Ten strictly correlated electrons in a dome-shaped cloud

In continuous three-dimensional space, ten electrons have a density ρ ∝ (1 − r²/4)³ for r < 2. Pairs at distance d repel with w = 1/d. V is the least mean repulsion of any plan, a joint distribution of the 10 positions with density ρ.

Bounds on V and on integrals are rounded outwards (lower ones down, upper ones up), and percentages come from the printed numbers unless stated otherwise. The tangent's constant term is rounded down.

For a closed-form bound, project each position stereographically to a unit vector X in four dimensions, with r = 0.91 on the equator. Then 1/d = cc′/|X − X′| for c² = 1.82/(0.8281 + r²). By its tangent in |X − X′|² near 1.5², 1/|X − X′| is at least 0.7037 + 0.2963 X·X′. The pair sums are squares of Σc and ΣcX less self-terms, and a mean square is at least the squared mean. With ∫ρc ≥ 10.22, ∫ρc² ≤ 10.81 and |∫ρcX| ≥ 0.48, this gives V ≥ ½[0.7037(10.22² − 10.81) + 0.2963(0.48² − 10.81)] ≥ 31.3.

Upper bounds. The mean number N(r) within r is 1, 2, … at r = 0.516, 0.669, 0.787, 0.890, 0.988, 1.08, 1.19, 1.30, 1.45. Cut ρ into 2000 thin shells of equal weight, deal them into 200 equally likely configurations, optimize each one's angles and rotate it at random. Placing electrons at N(r) = t, 1 + t, 2 + t, … for 0 < t < 1 gives V ≤ 33.071, the zigzag t, 2 − t, 2 + t, 4 − t, 4 + t, … gives 33.004, and annealing the deal gives 32.987 (6 s).

Lower bounds. Suppose w ≥ g = u(r) + u(r′) + Σ_{l≤L} K_l(r, r′) P_l(cos θ) at all radii and mutual angles θ, where each kernel K_l is positive semidefinite. Summed over all pairs and self-pairs, its term is a sum of squared multipole moments, which average at least those of ρ (zero for l > 0). So V ≥ 9∫ρu + ½∬ρρK₀ − ½Σ∫ρK_l(r, r). A semidefinite program finds g in 18 radial splines, and interval arithmetic checks it everywhere, lowering it slightly where needed. Gaps to the best plan are relative to its repulsion:
L | unknowns | V ≥ | gap | time | g at r = r′ = 0.99
0 | 171 | 24.351 | 26% | 3 s | 0.505
1 | 342 | 31.436 | 4.7% | 5 s | 0.711 + 0.299 cos θ
2 | 513 | 32.653 | 1.0% | 5 s | 0.775 + 0.397 cos θ + 0.128 P₂
3 | 684 | 32.953 | 0.10% | 7 s | 0.812 + 0.462 cos θ + 0.204 P₂ + 0.058 P₃
4 | 855 | 32.954 | 0.10% | 8 s | 0.812 + 0.462 cos θ + 0.204 P₂ + 0.059 P₃
Terms of g under 0.0005 in size are left out.

So 32.954 ≤ V ≤ 32.987. What follows is uncertified. In the best plan, multipole fluctuations account for 2% of the unrounded gap (l = 0), 7% (l = 1), 14% (l = 2) and 11% (l = 3). The rest is any other l, w − g on the plan's pairs, and discretization.

The bound's derivative approximates the Kantorovich potential v = δV/δρ; a trap −v would balance the repulsion. The last three columns are averages over the best plan, for an electron at r and for the count within r:
r | N(r) | ρ | v − v(1.7) | r² × outward force | distance to nearest neighbour | count's variance
0.29 | 0.19 | 1.8 | 4.54 | 0.18 | 0.92 | 0.16
0.43 | 0.60 | 1.7 | 4.21 | 0.53 | 0.90 | 0.24
0.61 | 1.57 | 1.5 | 3.64 | 1.34 | 0.93 | 0.53
0.74 | 2.58 | 1.3 | 3.16 | 2.10 | 0.93 | 0.61
0.84 | 3.50 | 1.1 | 2.78 | 2.70 | 0.95 | 0.86
0.94 | 4.51 | 0.93 | 2.40 | 3.32 | 1.0 | 0.33
1 | 5.13 | 0.83 | 2.17 | 3.76 | 1.0 | 0.13
1.1 | 6.16 | 0.66 | 1.80 | 4.37 | 1.0 | 1.23
1.2 | 7.13 | 0.51 | 1.45 | 4.90 | 1.1 | 1.29
1.4 | 8.72 | 0.26 | 0.808 | 5.88 | 1.2 | 0.24
1.5 | 9.27 | 0.16 | 0.518 | 6.27 | 1.3 | 0.20
1.7 | 9.87 | 0.042 | 0 | 6.92 | 1.5 | 0.11

How closely the rounded series for g follow w at r = r′ = 0.99 (rounded and not yet lowered, they can slightly exceed it):
θ | w | L = 1 | L = 2 | L = 4
15° | 3.869 | 1.000 | 1.274 | 1.489
30° | 1.951 | 0.970 | 1.199 | 1.359
45° | 1.320 | 0.922 | 1.088 | 1.179
60° | 1.010 | 0.861 | 0.958 | 0.992
75° | 0.830 | 0.788 | 0.827 | 0.830
90° | 0.714 | 0.711 | 0.711 | 0.710
105° | 0.637 | 0.634 | 0.621 | 0.631
120° | 0.583 | 0.562 | 0.561 | 0.581
150° | 0.523 | 0.452 | 0.511 | 0.520
180° | 0.505 | 0.412 | 0.506 | 0.495

Each program's dual is a relaxed pair distribution. In any plan 10 + 2⟨Σ_{i<j} P_l(cos θ)⟩ is a mean square, but these distributions need to keep it nonnegative only for l ≤ L:
l | L = 1 | L = 2 | L = 4 | plan
1 | 0.2 | 0.1 | 0.1 | 0.1
2 | −31 | 0.9 | 1.0 | 0.7
3 | 24 | −23 | 0.4 | 0.2
4 | 35 | 45 | 2.8 | 0.9
5 | −5 | 1.4 | 28 | 26
6 | −5 | 22 | 11 | 18

Some of the plan's configurations, as radii and angles from the outermost, with their repulsion before rounding:
1.7 at 0°, 1.2 at 128°, 1.1 at 124°, 1.1 at 123°, 1.1 at 119°, 0.85 at 65°, 0.84 at 65°, 0.78 at 60°, 0.78 at 59°, 0.23 at 174°: repulsion 33.1
1.7 at 0°, 1.3 at 142°, 1.3 at 142°, 0.96 at 76°, 0.96 at 76°, 0.95 at 83°, 0.95 at 83°, 0.95 at 104°, 0.49 at 5°, 0.34 at 170°: repulsion 32.7
1.5 at 0°, 1.3 at 121°, 1.3 at 121°, 1.2 at 120°, 1.2 at 119°, 0.81 at 68°, 0.78 at 66°, 0.68 at 63°, 0.68 at 63°, 0.40 at 178°: repulsion 33.0
1.5 at 0°, 1.4 at 115°, 1.4 at 112°, 1.1 at 123°, 1.0 at 125°, 0.96 at 68°, 0.91 at 67°, 0.61 at 60°, 0.59 at 57°, 0.45 at 158°: repulsion 33.0
1.5 at 0°, 1.4 at 116°, 1.4 at 106°, 1.0 at 122°, 1.0 at 127°, 0.98 at 68°, 0.93 at 68°, 0.61 at 63°, 0.54 at 55°, 0.50 at 154°: repulsion 33.0